Order of two Bloch levels at Γ in a tetragonal lattice with space group P4₂2₁2

A particle in the infinite continuum has H = −∇² + V, with

V = 0.4 C₁ − 0.8 C₂ − 0.4 C₃
C₁ = cos x cos z + cos y cos z
C₂ = sin x sin y cos z
C₃ = cos 2x sin z − cos 2y sin z

The coordinates are the phases bᵢ·r of the cell's reciprocal basis, so ∇² = ∂x² + ∂y² + 1.5∂z², with energies in units of ħ²b₁²/2m. Reciprocal vectors G = (h, j, l) have integer entries, and |G|² = h² + j² + 1.5l².

At Bloch vector k = (0, 0, 0), sector A is even under (x, y, z) → (−y + π, x + π, z + π), and odd under (−x + π, y + π, −z + π). Sector B is even under (−x + π, y + π, −z + π), and odd under (−x, −y, z). Bound their lowest levels, E_A and E_B, and Δ = E_B − E_A.

Bounds are rounded outwards (lower ones down, upper ones up). Percentages, and bounds on Δ for this V, come from the printed numbers.

Term by term V ≥ −(0.4×2 + 0.8×1 + 0.4×2) = −2.4, and subdividing the cell proves V ≥ v = −1.01.

Sector A has symmetrized waves of kinetic energy 1, 2.5, 3.5, …, of which 15 are needed.

function | kinetic energy t | mean square
f₁ = cos x − cos y | 1 | 1
f₂ = cos x sin z + cos y sin z | 2.5 | 1/2
f₃ = cos 2x cos y − cos x cos 2y | 5 | 1/2
f₄ = cos 2x cos z − cos 2y cos z | 5.5 | 1/2
f₅ = sin 2z | 6 | 1/2
f₆ = sin 2x sin y cos z − sin x sin 2y cos z | 6.5 | 1/4
f₇ = cos 2x cos y sin z + cos x cos 2y sin z | 6.5 | 1/4
f₈ = cos x cos 2z − cos y cos 2z | 7 | 1/2
f₉ = cos x cos y sin 2z | 8 | 1/8
f₁₀ = cos 3x − cos 3y | 9 | 1
f₁₁ = cos 2x sin 2z + cos 2y sin 2z | 10 | 1/2
f₁₂ = cos 3x sin z + cos 3y sin z | 10.5 | 1/2
f₁₃ = cos 2x cos y cos 2z − cos x cos 2y cos 2z | 11 | 1/4
f₁₄ = sin 2x sin y sin 2z + sin x sin 2y sin 2z | 11 | 1/4
f₁₅ = cos 3x cos 2z − cos 3y cos 2z | 15 | 1/2

C₁f₁ = (1/2) f₄
C₂f₁ = (1/2) f₆
C₃f₁ = (1/2) f₂ − f₇ + (1/2) f₁₂
Vf₁ = −0.2 f₂ + 0.2 f₄ − 0.4 f₆ + 0.4 f₇ − 0.2 f₁₂
C₁f₂ = (1/2) f₅ + f₉ + (1/4) f₁₁
C₂f₂ = (1/4) f₁₄
C₃f₂ = (1/4) f₁ + (1/2) f₃ − (1/4) f₈ + (1/4) f₁₀ − (1/2) f₁₃ − (1/4) f₁₅
Vf₂ = −0.1 f₁ − 0.2 f₃ + 0.2 f₅ + 0.1 f₈ + 0.4 f₉ − 0.1 f₁₀ + 0.1 f₁₁ + 0.2 f₁₃ − 0.2 f₁₄ + 0.1 f₁₅

So f₁ has energy θ = 1, and squared couplings (after normalization) w₂ = 0.2²/2 = 0.02, w₄ = 0.2²/2 = 0.02, w₆ = 0.4²/4 = 0.04, w₇ = 0.4²/4 = 0.04 and w₁₂ = 0.2²/2 = 0.02. Orthogonal to f₁ and f₂, H ≥ t + v ≥ 3.5 − 1.01 = 2.49. So E = 0.9609 is a lower bound if the Schur complement of H − E on f₁ and f₂ is nonnegative. Each other function lowers that by at most the product of its couplings over t + v − E, which leaves [[a, b], [b, c]], with
a = 0.0391 − 0.02/3.5291 − 0.08/4.5291 − 0.02/8.5291 ≥ 0.01342
c = 0.76955 − 0.02/3.0291 − 0.02/4.0291 − 0.005/5.0291 − 0.02/6.0291 − 0.01/7.0291 − 0.005/8.0291 − 0.02/9.0291 − 0.005/13.0291 ≥ 0.74902
b = −0.1
As a > 0 and ac ≥ b², E_A ≥ 0.9609. From above, f₁ + u f₂ has energy (1 − 0.2 u + 1.25 u²)/(1 + 0.5 u²), and u = 0.13 gives E_A ≤ 0.9868.

Sector B starts at t = 1, 2, 2.5, …, of which 18 are needed.

function | t | mean square
g₁ = sin x | 1 | 1/2
g₂ = cos x sin y | 2 | 1/4
g₃ = sin x sin z | 2.5 | 1/4
g₄ = sin y cos z | 2.5 | 1/4
g₅ = sin x cos y cos z | 3.5 | 1/8
g₆ = sin 2y | 4 | 1/2
g₇ = sin x cos 2y | 5 | 1/4
g₈ = sin 2x cos z | 5.5 | 1/4
g₉ = cos 2x sin y cos z | 6.5 | 1/8
g₁₀ = sin x cos 2y sin z | 6.5 | 1/8
g₁₁ = sin x cos 2z | 7 | 1/4
g₁₂ = sin y sin 2z | 7 | 1/4
g₁₃ = cos x sin y cos 2z | 8 | 1/8
g₁₄ = sin 2y cos 2z | 10 | 1/4
g₁₅ = sin 3x sin z | 10.5 | 1/4
g₁₆ = cos 2x sin y sin 2z | 11 | 1/8
g₁₇ = sin x cos 2y cos 2z | 11 | 1/8
g₁₈ = sin 3y sin 2z | 15 | 1/4

C₁g₁ = g₅ + (1/2) g₈
C₂g₁ = (1/2) g₄ − (1/2) g₉
C₃g₁ = −(1/2) g₃ − g₁₀ + (1/2) g₁₅
Vg₁ = 0.2 g₃ − 0.4 g₄ + 0.4 g₅ + 0.2 g₈ + 0.4 g₉ + 0.4 g₁₀ − 0.2 g₁₅
C₁g₄ = (1/2) g₂ + (1/4) g₆ + (1/2) g₁₃ + (1/4) g₁₄
C₂g₄ = (1/4) g₁ − (1/4) g₇ + (1/4) g₁₁ − (1/4) g₁₇
C₃g₄ = (1/4) g₁₂ + (1/2) g₁₆ − (1/4) g₁₈
Vg₄ = −0.2 g₁ + 0.2 g₂ + 0.1 g₆ + 0.2 g₇ − 0.2 g₁₁ − 0.1 g₁₂ + 0.2 g₁₃ + 0.1 g₁₄ − 0.2 g₁₆ + 0.2 g₁₇ + 0.1 g₁₈

Here θ = 1, and w₃ = 0.2²/2 = 0.02, w₄ = 0.4²/2 = 0.08, w₅ = 0.4²/4 = 0.04, w₈ = 0.2²/2 = 0.02, w₉ = 0.4²/4 = 0.04, w₁₀ = 0.4²/4 = 0.04 and w₁₅ = 0.2²/2 = 0.02. Keeping g₁ and g₄, with E = 0.857 below 2 − 1.01:
a = 0.143 − 0.02/0.633 − 0.04/1.633 − 0.02/3.633 − 0.08/4.633 − 0.02/8.633 ≥ 0.0618
c = 0.8215 − 0.02/0.133 − 0.01/2.133 − 0.02/3.133 − 0.025/5.133 − 0.01/6.133 − 0.005/8.133 − 0.02/9.133 − 0.005/13.133 ≥ 0.6503
b = −0.2
As a > 0 and ac ≥ b², E_B ≥ 0.857. From above, g₁ + u g₄ has energy (1 − 0.4 u + 1.25 u²)/(1 + 0.5 u²), and u = 0.26 gives E_B ≤ 0.949.

So far −0.1298 ≤ Δ ≤ −0.0119, which already puts B lower. Now let P project on a sector's n functions of least kinetic energy, listed above or not. Ritz's upper bound ignores the rest. Schur's lower bound keeps the couplings to them, but lowers V to −1.01 among them. Aronszajn's lowers W = V + 1.01 ≥ 0 to WP(PWP)⁻¹PW, and also bounds the second level, which Temple's inequality needs.

sector | n | Ritz (upper) | Schur | Aronszajn | Temple | (upper − best lower)/splitting | time
A | 1 | 1.000 | 0.938 | 0.941 | 0.741 | 88% | 4 ms
A | 3 | 0.987 | 0.960 | 0.961 | 0.904 | 39% | 3 ms
A | 8 | 0.9677 | 0.9651 | 0.9651 | 0.9534 | 3.9% | 3 ms
A | 19 | 0.965463 | 0.965421 | 0.965422 | 0.965072 | 0.061% | 5 ms
A | 42 | 0.9654277 | 0.9654241 | 0.9654241 | 0.9653776 | 0.0054% | 6 ms
A | 94 | 0.96542427 | 0.96542426 | 0.96542426 | 0.96542422 | 1.5×10⁻⁵% | 18 ms
B | 1 | 1.00 | 0.80 | 0.83 | no bound | 254% | 3 ms
B | 4 | 0.935 | 0.885 | 0.888 | 0.752 | 70% | 4 ms
B | 9 | 0.920 | 0.894 | 0.895 | 0.789 | 37% | 4 ms
B | 20 | 0.9010 | 0.8982 | 0.8982 | 0.8762 | 4.2% | 6 ms
B | 47 | 0.898551 | 0.898472 | 0.898473 | 0.897409 | 0.12% | 11 ms
B | 104 | 0.89847764 | 0.89847745 | 0.89847745 | 0.89847248 | 0.00028% | 22 ms

Hence −0.06694682 ≤ Δ ≤ −0.06694662, and B is lower. Among all the levels at this k (uncertified), E_A is band 5 and E_B is shared by bands 3 and 4.

First-order perturbation theory gives Δ = 0, missing the splitting. Second order gives 1 − 0.02/1.5 − 0.02/4.5 − 0.08/5.5 − 0.02/9.5 ≈ 0.96557 for A, which is provably too high, by about 0.22% of |Δ|. For B it gives 1 − 0.1/1.5 − 0.04/2.5 − 0.02/4.5 − 0.08/5.5 − 0.02/9.5 ≈ 0.89624, which is provably too low, by about 3.3% of |Δ|.

With λV in place of V, the two unrounded second-order sums predict Δ ≈ −0.06933 λ².

λ | predicted | certified Δ
−1 | −0.0693 | [−0.0670, −0.0669]
0.25 | −0.00433 | [−0.00433, −0.00432]
0.5 | −0.0173 | [−0.0172, −0.0171]
1 | −0.0693 | [−0.0670, −0.0669]
2 | −0.277 | [−0.244, −0.243]
4 | −1.11 | [−0.724, −0.723]